One electron in Li₃He₃¹⁴⁺, with neighbouring nuclei 0.5 bohr apart

Nuclei of charges 3, 3, 3, 2, 2 and 2 are fixed on one triangle and then the other of a right prism with all edges 0.5 bohr. In atomic units and in the continuum, an electron has h = −∇²/2 − Σ Zₖ/rₖ. Bound its lowest level E.

Final and intermediate bounds are rounded outwards (lower ones down, upper ones up), with their coefficients and those of P rounded in the safe direction and distances between nuclei down. Gaps come from the printed bounds.

1. The united atom. With kinetic shares 1/5, 1/5, 1/5, 2/15, 2/15, 2/15, h is an average of atoms of charge 15, so E ≥ −15²/2 = −112.5.

2. One function on each nucleus. With K = (κ² − ∇²)/2, each 1/rₖ is K/κ on e^(−κrₖ) and at most K/(2κ) on its K-orthogonal complement (Coulomb Sturmians). In K's inner product their normalized overlap is S = (1 + κd)e^(−κd) at distance d. So h's nth level is at least −κ²/2 if Σ Zₖ + λₙ ≤ 2κ, where λₙ is the nth largest eigenvalue of SₖₗZₗ.
At κ = 9.19, S is at most 0.0566 (d = 0.5) and 0.0113 (d = 0.5√2), and λ₁ is at most the largest row sum with the weights 1, 1, 1, 0.21, 0.21, 0.21:
nuclei 1, 2 and 3: 3 + 6.42·0.0566 + 0.84·0.0113 ≤ 3.373
nuclei 4, 5 and 6: 2 + (3.84·0.0566 + 6·0.0113)/0.21 ≤ 3.358
As 15 + 3.373 ≤ 2·9.19, E ≥ −9.19²/2 ≥ −42.23.

3. Sharing between pairs of nuclei. Take a charge 1/2 from each end of 1–2, 1–3, 2–3 and a charge 1 from each end of 1–5, 1–6, 2–4, 2–6, 3–4, 3–5, and share the kinetic energy in proportion to charge. That makes h an average of diatomics h′ with charges 15/2 and 15/2. Rounding a length down only lowers the lowest level of h′ (Lieb and Simon). Let R be a diatomic's length, and r₁ and r₂ the distances to its ends. Put ξ = (r₁ + r₂)/R, η = (r₂ − r₁)/R, x = η² and ψ = (ξ + c)^σ·e^(−pξ)P(x), with σ = 15R/(2p) − 1. Then h′ψ/ψ + 2p²/R² = (GP/P − f)/(2r₁r₂), where y = 1/(ξ + c),
f = σ[2pc + σ + 1 − 2(p(c² − 1) + cσ)y + (σ − 1)(c² − 1)y²] and GP = (1 − x)(p²P − 2P′ − 4xP″) + 4xP′.
By Barta's inequality, P > 0 and GP ≥ P·max f prove that h′ is at least −2p²/R². P comes from the power series, and a polynomial is nonnegative on [0, 1] if its coefficients' running sums are.
R = 0.5, p = 2.41: σ = 7.5/4.82 − 1 ≈ 0.55602, and c = 0.896 gives f ≤ 3.267 − 0.025y + 0.049y² ≤ 3.268 for 0 < y ≤ 1/1.896. P = 1 + 1.27x + 0.41x² + 0.06x³ has GP − 3.268P = 0.0001 + 0.117827x + 0.065154x² + 0.291085x³ − 0.348486x⁴, with running sums 0.0001, 0.117927, 0.183081, 0.474166, 0.12568. So h′ ≥ −2·2.41²/0.5² ≥ −46.47.
R = 0.707, p = 3.18: σ = 10.605/6.36 − 1 ≈ 0.66745, and c = 0.9 gives f ≤ 4.934 + 0.005y + 0.043y² ≤ 4.949 for 0 < y ≤ 1/1.9. P = 1 + 2.58x + 1.55x² + 0.43x³ has GP − 4.949P = 0.0034 + 0.089172x + 0.013278x² + 4.606042x³ − 4.348332x⁴, with running sums 0.0034, 0.092572, 0.10585, 4.711892, 0.36356. So h′ ≥ −2·3.18²/0.707² ≥ −40.47.
Hence E ≥ −0.2·46.47 − 0.8·40.47 = −41.67.

4. A trial state. Put (3 + 3s + s²)e^(−s) at the centre of charge, with s = 7r. Its kinetic energy is (3/22)·7², and its potential is 7·v(s), with v = 1/s − (1/s + 148/99 + 98s/99 + 4s²/11 + 2s³/27 + 2s⁴/297)e^(−2s).
Charge 9 at distance 0.5√(37/75): s ≤ 2.4584 and v ≥ 0.34907.
Charge 6 at distance 0.5√(52/75): s ≤ 2.9144 and v ≥ 0.31332.
So E ≤ (3/22)·7² − 7·(9·0.34907 + 6·0.31332) ≤ −28.46.

Result: −41.67 ≤ E ≤ −28.46. Relative to the trial state's total binding, 28.46, the gaps are 295% (united atom), 48.4% (Sturmians) and 46.4% (pairs of nuclei). A Gaussian basis gives −29.36 (uncertified), 12.31 above the lower bound and 0.9 below the upper. The nuclei repel by 57/0.5 + 36/(0.5√2) ≥ 164.91, so the total is at least 123.24, above the −9/2 of separated nuclei.

Second case. Nuclei of charges 3, 3, 3, 2, 2 and 2 are fixed on one triangle and then the other of a right prism with all edges 1.65 bohr.

1. The united atom. As in the last case.

2. One function on each nucleus.
At κ = 9.01, S is at most 0.0001 (d = 1.65) and 0.0001 (d = 1.65√2), and λ₁ is at most the largest row sum with the weights 1, 1, 1, 0.01, 0.01, 0.01:
nuclei 1, 2 and 3: 3 + 6.02·0.0001 + 0.04·0.0001 ≤ 3.001
nuclei 4, 5 and 6: 2 + (3.04·0.0001 + 6·0.0001)/0.01 ≤ 2.091
As 15 + 3.001 ≤ 2·9.01, E ≥ −9.01²/2 ≥ −40.60.

3. A ball around each nucleus. For any vector field F, −∇² ≥ div F − F². Take F outward, of size Z(1 − x²) with x = r/a, in disjoint balls of radius a, and zero outside. In a ball that leaves the potential −W, with W ≤ Z²(1 − x²)²/2 + 2Zx/a + Σ Zₖ/(dₖ − ax), summed over the other nuclei at distances dₖ. That sum is convex, so it lies below its chord. The resulting quartic is convex for x ≥ 0.6, and below that x² − x⁴/2 ≥ 0.82x². Outside the balls the attraction is harmonic, so it peaks on a surface, where it's below W. Hence E ≥ −max W.
Nuclei 1, 2 and 3, a = 0.825: the chord runs from 8/1.65 + 4/2.333 ≤ 6.564 to 8/0.825 + 4/1.508 ≤ 12.35, so
W ≤ 11.064 + 13.06x − 9x² + 9x⁴/2 ≤ max(11.064 + 0.6·13.06 − 0.36·7.38, 19.624) ≤ 19.63.
Nuclei 4, 5 and 6, a = 0.825: the chord runs from 7/1.65 + 6/2.333 ≤ 6.815 to 7/0.825 + 6/1.508 ≤ 12.47, so
W ≤ 8.815 + 10.51x − 4x² + 2x⁴ ≤ max(8.815 + 0.6·10.51 − 0.36·3.28, 17.325) ≤ 17.33.
So E ≥ −19.63.

4. A trial state. Put e^(−s) at nucleus 1, with s = 3r. Its kinetic energy is (1/2)·3², and its potential is 3·v(s), with v = 1/s − (1/s + 1)e^(−2s).
Charge 3 at the centre: v = 1.
Charge 8 at distance 1.65: s = 4.95 and v ≥ 0.20195.
Charge 4 at distance 1.65√2: s ≤ 7.0004 and v ≥ 0.14284.
So E ≤ (1/2)·3² − 3·(3 + 8·0.20195 + 4·0.14284) ≤ −11.06.

Result: −19.63 ≤ E ≤ −11.06. Relative to the trial state's total binding, 11.06, the gaps are 917% (united atom), 267% (Sturmians) and 77.5% (balls). A Gaussian basis gives −11.71 (uncertified). The nuclei repel by 57/1.65 + 36/(1.65√2) ≥ 49.97, so the total is at least 30.34, above the −9/2 of separated nuclei.

Third case. Nuclei of charges 3, 3, 3, 2, 2 and 2 are fixed on one triangle and then the other of a right prism with all edges 3 bohr.

1. The united atom. As in the last case.

2. A ball around each nucleus.
Nuclei 1, 2 and 3, a = 1.5: the chord runs from 8/3 + 4/4.242 ≤ 3.610 to 8/1.5 + 4/2.742 ≤ 6.793, so
W ≤ 8.11 + 7.183x − 9x² + 9x⁴/2 ≤ max(8.11 + 7.183²/(4·7.38), 10.793) = 10.793.
Nuclei 4, 5 and 6, a = 1.5: the chord runs from 7/3 + 6/4.242 ≤ 3.748 to 7/1.5 + 6/2.742 ≤ 6.855, so
W ≤ 5.748 + 5.774x − 4x² + 2x⁴ ≤ max(5.748 + 0.6·5.774 − 0.36·3.28, 9.522) = 9.522.
So E ≥ −10.793.

3. A trial state. Put e^(−s) at nucleus 1, with s = 3r. Its kinetic energy is (1/2)·3², and its potential is 3·v(s), with v = 1/s − (1/s + 1)e^(−2s).
Charge 3 at the centre: v = 1.
Charge 8 at distance 3: s = 9 and v ≥ 0.11111.
Charge 4 at distance 3√2: s ≤ 12.728 and v ≥ 0.078566.
So E ≤ (1/2)·3² − 3·(3 + 8·0.11111 + 4·0.078566) ≤ −8.109.

Result: −10.793 ≤ E ≤ −8.109. Relative to the trial state's total binding, 8.109, the gaps are 1287% (united atom) and 33.1% (balls). The nuclei repel by 57/3 + 36/(3√2) ≥ 27.485, so the total is at least 16.692, above the −9/2 of separated nuclei.